Which occupied and virtual blocks of T1 and T2 matter: 10 electrons in 8 orbitals of dihydroxycarbene with its O1–C–O3–H5 dihedral at 180°

Dihydroxycarbene (CH₂O₂, SMILES O[C]O, with its heavy atoms numbered from the left), turned about its C–O3 bond so that the dihedral O1–C–O3–H5 is 180° (from 0°). Bond lengths in Å: O1–H4, O3–H5 0.99. We keep 10 electrons in 8 localized RHF/cc-pVDZ orbitals, and freeze the other 14. Filled in the mean field: 1 = σ(O1–H4), 2 = σ(O3–H5), 3 = sp(O1), 4 = p(O1), 5 = p(O3). Empty: 6 = p(C), 7 = σ*(O3–H5), 8 = σ*(O1–H4).

H = Σ h_pq E_pq + ½ Σ (pq|rs)(E_pq E_rs − δ_qr E_ps), where E_pq = a_p†a_q + b_p†b_q, and a and b annihilate up and down electrons. Our bounds are for this finite model, defined by these rounded integrals, with h_pq = h_qp, (pq|rs) = (qp|rs) = (rs|pq) and all others zero. Repulsion integrals under 10 were replaced by their mean field. All energies are in millihartree.
h11 = −5022, h22 = −4223, h33 = −4915, h44 = −4663, h55 = −3911, h66 = −3373, h77 = −2873, h88 = −3619, h12 = 1, h13 = −263, h17 = −14, h18 = −706, h23 = −6, h27 = −538, h28 = 13, h37 = 69, h38 = −47, h45 = 51, h46 = 415, h56 = 119, h78 = −24
(11|11) = 839, (11|22) = 198, (11|33) = 602, (11|44) = 614, (11|55) = 240, (11|66) = 345, (11|77) = 186, (11|88) = 696, (22|22) = 852, (22|33) = 186, (22|44) = 210, (22|55) = 620, (22|66) = 346, (22|77) = 698, (22|88) = 192, (33|33) = 892, (33|44) = 674, (33|55) = 222, (33|66) = 369, (33|77) = 175, (33|88) = 534, (44|44) = 701, (44|55) = 256, (44|66) = 416, (44|77) = 195, (44|88) = 523, (55|55) = 700, (55|66) = 414, (55|77) = 515, (55|88) = 229, (66|66) = 568, (66|77) = 302, (66|88) = 313, (77|77) = 668, (77|88) = 180, (88|88) = 660
(13|13) = 38, (14|14) = 49, (18|18) = 176, (25|25) = 53, (27|27) = 173, (34|34) = 72, (36|36) = 15, (38|38) = 37, (46|46) = 72, (48|48) = 20, (56|56) = 70, (57|57) = 20
(11|13) = 34, (11|17) = 14, (11|18) = 99, (11|27) = 28, (11|37) = −16, (11|38) = 45, (11|45) = −12, (11|46) = −114, (11|56) = 27, (22|12) = 10, (22|27) = 102, (22|28) = −13, (22|37) = 13, (22|45) = −14, (22|46) = 36, (22|56) = −115, (33|13) = 34, (33|18) = 174, (33|27) = 22, (33|37) = −28, (33|38) = −11, (33|45) = −15, (33|46) = −134, (33|56) = 38, (44|13) = 19, (44|18) = 156, (44|27) = 28, (44|37) = −17, (44|45) = −10, (44|46) = −116, (44|56) = 44, (55|13) = −11, (55|27) = 153, (55|45) = −10, (55|46) = 45, (55|56) = −115, (66|18) = 58, (66|27) = 59, (66|38) = −13, (66|45) = 16, (66|46) = 50, (66|56) = 50, (77|27) = 11, (77|37) = 14, (77|45) = −10, (77|46) = 29, (77|56) = −88, (88|13) = 17, (88|17) = 11, (88|18) = 25, (88|27) = 26, (88|37) = −14, (88|38) = 37, (88|45) = −10, (88|46) = −90, (88|56) = 21
(13|18) = 20, (13|38) = 29, (13|46) = −16, (14|16) = −19, (14|34) = 28, (14|36) = −14, (14|48) = 24, (14|68) = −12, (16|34) = −13, (16|48) = −10, (18|46) = −47, (18|56) = 12, (25|26) = −20, (25|57) = 26, (25|67) = −12, (26|57) = −11, (27|56) = −46, (34|36) = −30, (34|48) = 12, (45|46) = 12, (45|56) = 12

We want the energy E of the lowest singlet to within 1, using only some blocks of the three-index conditions. A block takes each factor from one class of the mean field's orbitals: occupied (o), {1,2,3,4,5}; virtual (v), {6,7,8}. The variational 2-RDM (two-electron reduced density matrix) lower bound, or bootstrap, is a semidefinite program. Its unknowns are the one- and two-body moments (expectation values), and it minimizes ⟨H⟩ under conditions that the true state meets. The moments that it finds, the minimizer, need not be those of any state. They can be taken real, and averaged over spin rotations and the changes of orbitals' signs that leave H unchanged. We start with the sum rules ⟨N⟩ = 10, ⟨E_pq N⟩ = 10⟨E_pq⟩ and ⟨S²⟩ = 0, and with ⟨O†O⟩ ≥ 0 for every O that removes two electrons (the P condition), adds two (Q) or moves one (G). At each step we try further conditions, shortlist them, and from that list keep the cheapest that meets the target, or else the cheapest that gains at least nine tenths as much as the best. A new block can be a matrix of its own, or share one with other blocks, which adds the entries between them. If it joins the last matrix that we kept, we count only the rise in cost.

For orbital 1, say, α1 = a1†a1, β1 = b1†b1, α1′ = 1 − α1, n1 = E11, m1 = 2 − n1, and S1 is its spin. A configuration lists the number of electrons in each orbital. The upper bound comes from a truncated configuration-interaction (CI) trial state, here CISDT (up to three electrons moved from 22222000), at −26666.41. Its main configurations, with their weights rounded down, are 22222000 97.3%, 02222002 0.74%, 20222020 0.67%, 22202200 0.26%, 22220200 0.25%, 12212101 0.22%. We build several such states with the help of full CI, which is affordable here, and pick one with a small error. Full CI also guides the search, by showing how much is left to gain. Numbers are computed in floating point unless they are called proved. Proved bounds are rounded outwards. Unproved energies and gains can be off by 1 in their last digit, as we round them so that they add up. Working uses the printed numbers, an expectation value given without working uses the unrounded moments, and a 0 may be a small number rounded.

Step 1. P, Q and G give −26670.59, which leaves a gap of 4.18. We show a few of the moments, rounded, in units of 10⁻⁴. We mostly pick ones that differ a lot from the trial state's, or that a test below depends on.
moment | meaning | trial state | minimizer
m2m4 | holes in σ(O3–H5) times holes in p(O1) | 0 | 121
m2n7 | holes in σ(O3–H5) times electrons in σ*(O3–H5) | 291 | 320
m5n7 | holes in p(O3) times electrons in σ*(O3–H5) | 27 | 90
n6n7 | electrons in p(C) times electrons in σ*(O3–H5) | 22 | 145
n6n8 | electrons in p(C) times electrons in σ*(O1–H4) | 28 | 158
S2·S6 | spin correlation of σ(O3–H5) and p(C) | 5 | 17
E64² | a pair from p(O1) to p(C) | −1008 | −1257
Against the trial state, the minimizer changes the terms of H that move no electrons by +6.0. Among the others, it saves most on moving a pair from p(O1) to p(C) (−1.8), then a pair from p(O3) to p(C) (−1.6), then a pair from σ(O3–H5) to σ*(O3–H5) (−1.3).
With K = n6 + n7 + n8 electrons excited, ⟨K(K − 1)⟩/⟨K⟩ would be 1 for double excitations alone. It is 0.99 in the trial state and 2.09 in the minimizer, whose excitations come in larger bunches.

To find the numbered tests, we scan thousands of simple three-index inequalities at the minimizer, and pick a few that it breaks, favouring short ones with a large estimated gain.

Erdahl's T2 condition is ⟨O†O + OO†⟩ ≥ 0 for any sum O of products of a creator followed by two annihilators. The three-body terms cancel.
(1) This tests the amplitude for moving two electrons from p(O3) and p(C) to σ(O3–H5) and σ*(O3–H5) with the T2 operators u = b2†a2a5, v = b6†a2a7 and w = b6†a5a6, writing (u,v) for ⟨u†v + vu†⟩.
(u,u) = ⟨α2β2′α5 + α2′β2α5′⟩ = ⟨β2′ − α2′β2′ + α2′α5′ − β2′α5′⟩ = 85 − 73 + 4 − 12 = 4
(v,v) = ⟨α2β6′α7 + α2′β6α7′⟩ = ⟨α7 + α2′β6 − α2′α7 − β6α7⟩ = 94 + 35 − 85 − 42 = 2
(w,w) = ⟨α5α6β6′ + α5′α6′β6⟩ = ⟨α6 − α5′α6 + α5′β6 − α6β6⟩ = 105 − 59 + 46 − 80 = 12
(u,v) = ⟨−a7†b2†b6a5⟩ = −8
(u,w) = ⟨a2†b6†b2a6⟩ = −11
(v,w) = ⟨a2†a7†a6a5⟩ = 0
For O = 2u + v + w, (O,O) = 4(4) + 2 + 12 + 4(−8) + 4(−11) + 2(0) = −46, which is impossible. The trial state gives 24.2.

T1 is like T2, but for products of three annihilators.
(2) This tests the spins and occupations of σ(O3–H5), p(O3) and σ*(O3–H5) with the T1 operators u = a2a5b7 and v = b2a5a7.
(u,u) = ⟨α2α5β7 + α2′α5′β7′⟩ = ⟨β7 + α2′α5′ − α2′β7 − α5′β7⟩ = 94 + 4 − 75 − 25 = −2, which is already impossible
(v,v) = ⟨β2α5α7 + β2′α5′α7′⟩ = ⟨α7 + β2′α5′ − β2′α7 − α5′α7⟩ = 94 + 12 − 75 − 20 = 11
(u,v) = ⟨−a2†b7†b2a7⟩ = −10
For O = 2u + v, (O,O) = 4(−2) + 11 + 4(−10) = −37, which is impossible. The trial state gives 2.

A condition's cost is its number of Lagrange multipliers: one for an equation or inequality, and r(r + 1)/2 for each spin block with r rows, which makes 6304 for P, Q and G. Its least eigenvalue is that of its matrix at the current minimizer, in the moments' units, with a row for each distinct product of operators. Its gain is the rise in the bound when we add it and solve again.
condition | cost | least eigenvalue | gain
T1 on ooo | 875 | 9785 | 0.00
T1 on oov | 3315 | −15 | 0.89
T1 on ovv | 1155 | −12 | 0.03
T1 on vvv | 37 | 9780 | 0.00
T2 on o†oo | 9150 | −13 | 0.03
T2 on o†ov | 14175 | −24 | 1.05
T2 on o†vv | 1155 | 9760 | 0.00
T2 on v†oo | 3315 | 9758 | 0.00
T2 on v†ov | 5130 | −20 | 0.58
T2 on v†vv | 423 | −1.6 | 0.00
We keep T2 on o†ov, and the gap falls to 3.13.

Step 2.
moment | meaning | trial state | minimizer
m2n7 | holes in σ(O3–H5) times electrons in σ*(O3–H5) | 291 | 317
m5n7 | holes in p(O3) times electrons in σ*(O3–H5) | 27 | 91
n6n7 | electrons in p(C) times electrons in σ*(O3–H5) | 22 | 136
n6n8 | electrons in p(C) times electrons in σ*(O1–H4) | 28 | 114
E65² | a pair from p(O3) to p(C) | −988 | −1157
⟨K(K − 1)⟩/⟨K⟩ is 1.77, against 0.99 in the trial state.

(3) This tests the amplitude for moving two electrons from p(O3) and p(C) to σ(O3–H5) and σ*(O3–H5) with the T2 operators u = b6†a2a7 and v = b2†a2a5.
(u,u) = ⟨α2β6′α7 + α2′β6α7′⟩ = ⟨α7 + α2′β6 − α2′α7 − β6α7⟩ = 93 + 25 − 84 − 39 = −5, which is already impossible
(v,v) = ⟨α2β2′α5 + α2′β2α5′⟩ = ⟨β2′ − α2′β2′ + α2′α5′ − β2′α5′⟩ = 84 − 71 + 5 − 12 = 6
(u,v) = ⟨−a7†b2†b6a5⟩ = −5
For O = 2u + v, (O,O) = 4(−5) + 6 + 4(−5) = −34, which is impossible. The trial state gives 4.2.

(4) This tests the spins and occupations of σ(O3–H5), p(O3) and σ*(O3–H5) with the T1 operators u = a2a5b7, v = a2b5a7 and w = b2a5a7.
(u,u) = ⟨α2α5β7 + α2′α5′β7′⟩ = ⟨β7 + α2′α5′ − α2′β7 − α5′β7⟩ = 93 + 5 − 74 − 25 = −1, which is already impossible
(v,v) = ⟨α2β5α7 + α2′β5′α7′⟩ = ⟨α7 + α2′β5′ − α2′α7 − β5′α7⟩ = 93 + 12 − 84 − 25 = −4, which is already impossible
(w,w) = ⟨β2α5α7 + β2′α5′α7′⟩ = ⟨α7 + β2′α5′ − β2′α7 − α5′α7⟩ = 93 + 12 − 74 − 20 = 11
(u,v) = ⟨−a5†b7†b5a7⟩ = 4
(u,w) = ⟨−a2†b7†b2a7⟩ = −10
(v,w) = ⟨−a2†b5†b2a5⟩ = −7
For O = u + v + w, (O,O) = −1 + (−4) + 11 + 2(4) + 2(−10) + 2(−7) = −20, which is impossible. The trial state gives 0.1.

From here on we list a block on its own only if its least eigenvalue is negative, and among the six lowest for single blocks. We try only a few shared matrices: up to five that add a block to the last matrix that we kept and, from step 3, up to two that pair new blocks of the other type, T1 or T2. Where there are more to choose from, we compare their least eigenvalues, and favour low ones. We solve with 14 conditions, and list 9.
condition | cost | least eigenvalue | gain
T1 on oov | 3315 | −8.0 | 0.47
T1 on ovv | 1155 | −1.5 | 0.00
T2 on o†oo | 9150 | −0.70 | 0.00
T2 on v†ov | 5130 | −7.5 | 0.31
T2 on o†ov and o†oo in one matrix | 31650 | −12 | 0.46
T2 on o†ov and o†vv in one matrix | 9030 | −5.8 | 0.25
T2 on o†ov and v†oo in one matrix | 16815 | −18 | 0.71
T2 on o†ov and v†ov in one matrix | 22005 | −12 | 0.88
T2 on o†ov and v†vv in one matrix | 5148 | −6.9 | 0.46
We keep T2 on o†ov and v†ov in one matrix, and the gap falls to 2.25.

Step 3.
moment | meaning | trial state | minimizer
m2m4 | holes in σ(O3–H5) times holes in p(O1) | 0 | 48
m5n6 | holes in p(O3) times electrons in p(C) | 133 | 179
n6n7 | electrons in p(C) times electrons in σ*(O3–H5) | 22 | 94
E64² | a pair from p(O1) to p(C) | −1008 | −1142
E72² | a pair from σ(O3–H5) to σ*(O3–H5) | −1615 | −1673
⟨K(K − 1)⟩/⟨K⟩ is 1.54, against 0.99 in the trial state.

(5) This tests the amplitude for moving a pair from p(O1) to p(C) with the T1 operators u = a5a6b6, v = a5a7b7 and w = a4b4a5.
(u,u) = ⟨α5α6β6 + α5′α6′β6′⟩ = ⟨α5′ − α5′α6 − α5′β6 + α6β6⟩ = 52 − 52 − 38 + 64 = 26
(v,v) = ⟨α5α7β7 + α5′α7′β7′⟩ = ⟨α5′ − α5′α7 − α5′β7 + α7β7⟩ = 52 − 16 − 19 + 75 = 92
(w,w) = ⟨α4β4α5 + α4′β4′α5′⟩ = ⟨1 − α4′ − β4′ − α5′ + α4′β4′ + α4′α5′ + β4′α5′⟩ = 10000 − 54 − 54 − 52 + 38 + 8 + 8 = 9894
(u,v) = ⟨a7†b7†b6a6⟩ = 7
(u,w) = ⟨a6†b6†b4a4⟩ = −571
(v,w) = ⟨a7†b7†b4a4⟩ = 21
For O = 19u − 2v + w, (O,O) = 361(26) + 4(92) + 9894 − 76(7) + 38(−571) − 4(21) = −2666, which is impossible. The trial state gives 1042.

(6) This tests the amplitude for moving a pair from p(O1) to p(C) with the T2 operators u = b4†a5a6, v = b4†a4a5 and w = b6†a4a5.
(u,u) = ⟨β4′α5α6 + β4α5′α6′⟩ = ⟨α5′ − β4′α5′ + β4′α6 − α5′α6⟩ = 31
(v,v) = ⟨α4β4′α5 + α4′β4α5′⟩ = ⟨β4′ − α4′β4′ + α4′α5′ − β4′α5′⟩ = 16
(w,w) = ⟨α4α5β6′ + α4′α5′β6⟩ = ⟨1 − α4′ − α5′ − β6 + α4′α5′ + α4′β6 + α5′β6⟩ = 9883
(u,v) = ⟨−a6†a4β4′ + a6†a4α5′⟩ = 12
(u,w) = ⟨a6†b6†b4a4⟩ = −571
(v,w) = ⟨−b6†b4 + b6†b4α4′ + b6†b4α5′⟩ = −162
For O = 19u − 4v + w, (O,O) = 361(31) + 16(16) + 9883 − 152(12) + 38(−571) − 8(−162) = −896, which is impossible. The trial state gives 1261.

We solve with 14 conditions, and list 9.
condition | cost | least eigenvalue | gain
T1 on oov | 3315 | −3.8 | 0.17
T1 on ovv | 1155 | −1.1 | 0.00
T2 on o†oo | 9150 | −0.55 | 0.00
T2 on o†ov, v†ov and o†oo in one matrix | 45150 | −8.8 | 0.89
T2 on o†ov, v†ov and o†vv in one matrix | 13755 | −3.1 | 0.25
T2 on o†ov, v†ov and v†oo in one matrix | 24915 | −13 | 0.53
T2 on o†ov, v†ov and v†vv in one matrix | 7983 | −4.0 | 0.31
T1 on ooo and ovv in one matrix | 3980 | −12 | 0.37
T1 on oov and ovv in one matrix | 8295 | −3.8 | 0.23
We keep T2 on o†ov, v†ov and o†oo in one matrix, and the gap falls to 1.36.

Step 4.
moment | meaning | trial state | minimizer
m1n7 | holes in σ(O1–H4) times electrons in σ*(O3–H5) | 0 | 32
m2n8 | holes in σ(O3–H5) times electrons in σ*(O1–H4) | 0 | 34
n7n8 | electrons in σ*(O3–H5) times electrons in σ*(O1–H4) | 0 | 34
E72² | a pair from σ(O3–H5) to σ*(O3–H5) | −1615 | −1673
E81² | a pair from σ(O1–H4) to σ*(O1–H4) | −1700 | −1755
Against the trial state, the minimizer changes the terms of H that move no electrons by +3.41. Among the others, it saves most on moving a pair from σ(O3–H5) to σ*(O3–H5) (−1.00), then a pair from σ(O1–H4) to σ*(O1–H4) (−0.96), then a pair from p(O1) to p(C) (−0.60).
⟨K(K − 1)⟩/⟨K⟩ is 1.28, against 0.99 in the trial state.

We solve with 12 conditions, and list 6.
condition | cost | least eigenvalue | gain
T1 on oov | 3315 | −0.05 | 0.00
T2 on o†ov, v†ov, o†oo and o†vv in one matrix | 20130 | −5.3 | 0.44
T2 on o†ov, v†ov, o†oo and v†oo in one matrix | 35790 | −3.0 | 0.27
T2 on o†ov, v†ov, o†oo and v†vv in one matrix | 11808 | −0.47 | 0.04
T1 on ooo and ovv in one matrix | 3980 | −2.8 | 0.06
T1 on oov and ovv in one matrix | 8295 | −0.10 | 0.00
The last addition has cut the gain of T1 on oov from 0.17 to 0.00. We keep T2 on o†ov, v†ov, o†oo and o†vv in one matrix, and the gap falls to 0.92.

T2′ extends T2 by letting each of its two squares add its own single annihilators, on any of the same orbitals, to O.
These four additions cost 101460, and meet the target. For comparison, P, Q and G would leave 2.19 with all of T1 at a cost of 15792, or 0.72 with all of T2′ at a cost of 164856.

For the conditions that we kept, the Lagrange multipliers write H as a constant plus terms with nonnegative expectation values (a sum-of-squares certificate, too long to print). Rounding them and the trial state, checking in exact arithmetic and rounding the result outwards proves −26667.33 ≤ E ≤ −26666.41.
Evaluating the certificate in the trial state shows where the remaining gap is, rounded so as to add up: 0.02 in P, 0.07 in Q, 0.24 in G and 0.59 in T2 on o†ov, v†ov, o†oo and o†vv in one matrix. Full CI gives −26667.09, so 0.68 of the gap is the trial state's own error.